Thermal magnetization of the spin-½ transverse-field Ising model on the square lattice with two types of bond at T = 6

The infinite square lattice has sites A and B in each cell (x,y). With a bare letter meaning cell 0, the bonds of type 1 are the translates of A–A(0,1), A–B and B–B(0,1); those of type 2 are the translates of A–B(−1,0). Each site has Pauli matrices X, Y, Z, and H is the sum of −XᵢXⱼ over bonds of type 1, (1/2) XᵢXⱼ over bonds of type 2 and −Zᵢ over sites. Bound ⟨Z₁⟩, where spin 1 is on A, in any equilibrium state at temperature T = 6 that has all of H's symmetries.

Bounds are rounded outwards (lower ones down, upper ones up), unless marked "about". Gaps come from the printed numbers.

In equilibrium no local operator a can lower the free energy, which gives the energy–entropy balance ⟨a†[H,a]⟩/T ≥ ⟨a†a⟩ ln(⟨a†a⟩/⟨aa†⟩). The right side is convex, and so at least its tangent (1 + t)⟨a†a⟩ − c⟨aa†⟩ whenever c ≥ eᵗ.

Number the nearby sites 2 = A(0,1), 3 = A(0,−1), 4 = B, 5 = B(−1,0), 6 = A(0,2), 7 = B(0,1), 8 = B(−1,1). Then [H, X₁] = −2iY₁ and [H, Z₁] = 2iY₁X₂ + 2iY₁X₃ + 2iY₁X₄ − iY₁X₅, and so on. Symmetry, with complex conjugation, reduces the averages needed below to m₁ = ⟨Z₁⟩, m₂ = ⟨X₁X₂⟩, m₃ = ⟨X₁X₄⟩ and m₄ = ⟨X₁X₅⟩. Each inequality is scaled to whole numbers.

For a lower bound:
a = X₁X₂ has ⟨a†a⟩ = 1, ⟨aa†⟩ = 1 and ⟨a†[H,a]⟩ = 4m₁, and with t = 0, c = 1 gives m₁ ≥ 0.
So m₁ ≥ 0.

For an upper bound:
a = X₂ − iY₂ has ⟨a†a⟩ = 2 + 2m₁, ⟨aa†⟩ = 2 − 2m₁ and ⟨a†[H,a]⟩ = 4 + 4m₁ + 4m₂ + 2m₃ − m₄, and with t = 1, c = 11/4 gives 13 − 53m₁ + 4m₂ + 2m₃ − m₄ ≥ 0.
As no m exceeds 1 in size, m₁ ≤ 20/53, about 0.377.

Imposing this for every a on k connected sites, at 12 equally spaced t up to ±0.6875, with stationarity and positive density matrices on k + 1 sites, is a semidefinite program. Gaps are relative to the last interval's midpoint, 0.162.
k | shapes of k sites | unknown averages | m₁ ≥ | m₁ ≤ | gap | time
1 | 1 | 10 | 0.079 | 0.287 | 128% | 0.09 s
2 | 3 | 48 | 0.124 | 0.198 | 46% | 0.4 s
3 | 4 | 415 | 0.135 | 0.188 | 33% | 7 s

At k = 3, the range is [−0.860, 0.860] without the balance inequalities, [0.135, 0.336] with only the negative t, [0.116, 0.188] with only the positive t, and [0.133, 0.190] with four t up to ±0.5625. Leaving out stationarity gives [0.131, 0.192]. At other temperatures, with the t spaced to suit, it is [0.039, 0.044] at T = 24, [0.076, 0.090] at T = 12, [0.208, 0.377] at T = 3 and [0.256, 0.624] at T = 3/2.